Temple and Schur bounds for Fe₃ as a sulfide-bridged triangle

Site 1 is Fe³⁺ (s = 5/2); sites 2, 3 are Fe²⁺ (s = 2). H = Σ J Sᵢ·Sⱼ over 3 bonds (model values, cm⁻¹):
J = 300 on 1–3
J = 220 on 1–2
J = 100 on 2–3
Bound E(S), the lowest energy of total spin S, and find the ground state's spin.

Bounds are rounded outwards (lower ones down, upper ones up), and the squared elements w and the terms of Schur's sum are rounded up. Errors and differences come from the printed numbers.

With S(…) summing spins, H is H₀ = 100 S₂·S₃ + 220 S₁·S(2,3) plus V = 80 S₁·S₃. If S(2,3) has spin a, H₀ has Kambe's levels ε = −60 a(a+1) + 110 S(S+1) − 1562.5. Also 80 S₁·S₃ ≥ −80×2×(5/2 + 1) = −560.

By Weyl, a sector's nth level is at least its nth ε − 560; ρ is this bound for n = 2. Its first Kambe state has ⟨H⟩ = η ≥ E, where each bond of V adds J × projection factors × the dot product of the groups it joins. V's squared elements w to other states follow from 6j symbols, and only nonzero ones are listed. Temple gives E ≥ η − Σw/(ρ − η) if η < ρ. The Schur complement gives E ≥ L if L < ρ and Σ w/(ε − 560 − L) ≤ η − L.

S = 3/2, 4 multiplets: a = 4 at ε = −2350, 3 at −1870, 2 at −1510, 1 at −1270.
  η = −2350 + 80×(1/2)×(−25/2) = −2850, and ρ = −2430.
  To a = 3 at −1870: w = 80²×135/112 < 7715
  Temple: E ≥ −2850 − 7715/420 ≥ −2868.4.
  Schur: L = −2867.7 works, as 7715/437.7 ≤ 17.63 ≤ 17.7.

S = 1/2, 2 multiplets: a = 3 at ε = −2200, 2 at −1840.
  η = −2200 + 80×(1/2)×(−10) = −2600, and ρ = −2400.
  To a = 2 at −1840: w = 80²×1 = 6400
  Temple: E ≥ −2600 − 6400/200 ≥ −2632.0.
  Schur: L = −2628.1 works, as 6400/228.1 ≤ 28.06 ≤ 28.1.

Diagonalization certifies −2862.2236 ≤ E(3/2) ≤ −2862.2235. Errors from that upper end, relative to η − E ≈ −2850 + 2862.2235 = 12.2235, with Schur and Ritz keeping the lowest Kambe states exactly:
  Weyl: ≥ −2910 (391%)
  Temple: ≥ −2868.4 (51%)
  1 state: ≥ −2867.7 (45%), ≤ −2850 (100%)
  2 states: ≥ −2862.39 (1.4%), ≤ −2861.83 (3.2%)
  3 states: ≥ −2862.2273 (0.031%), ≤ −2862.2149 (0.070%)
Second-order perturbation theory, −2850 − 7715/480 ≈ −2866.1, is too low by 32% of η − E.

For other spins Weyl gives E(5/2) ≥ −2360 from a = 4, E(7/2) ≥ −1590 from a = 4, E(9/2) ≥ −600 from a = 4, and no less for the rest. So S = 3/2 is lowest, by between −2628.1 + 2862.2235 = 234.1235 and −2600 + 2862.2236 = 262.2236 cm⁻¹.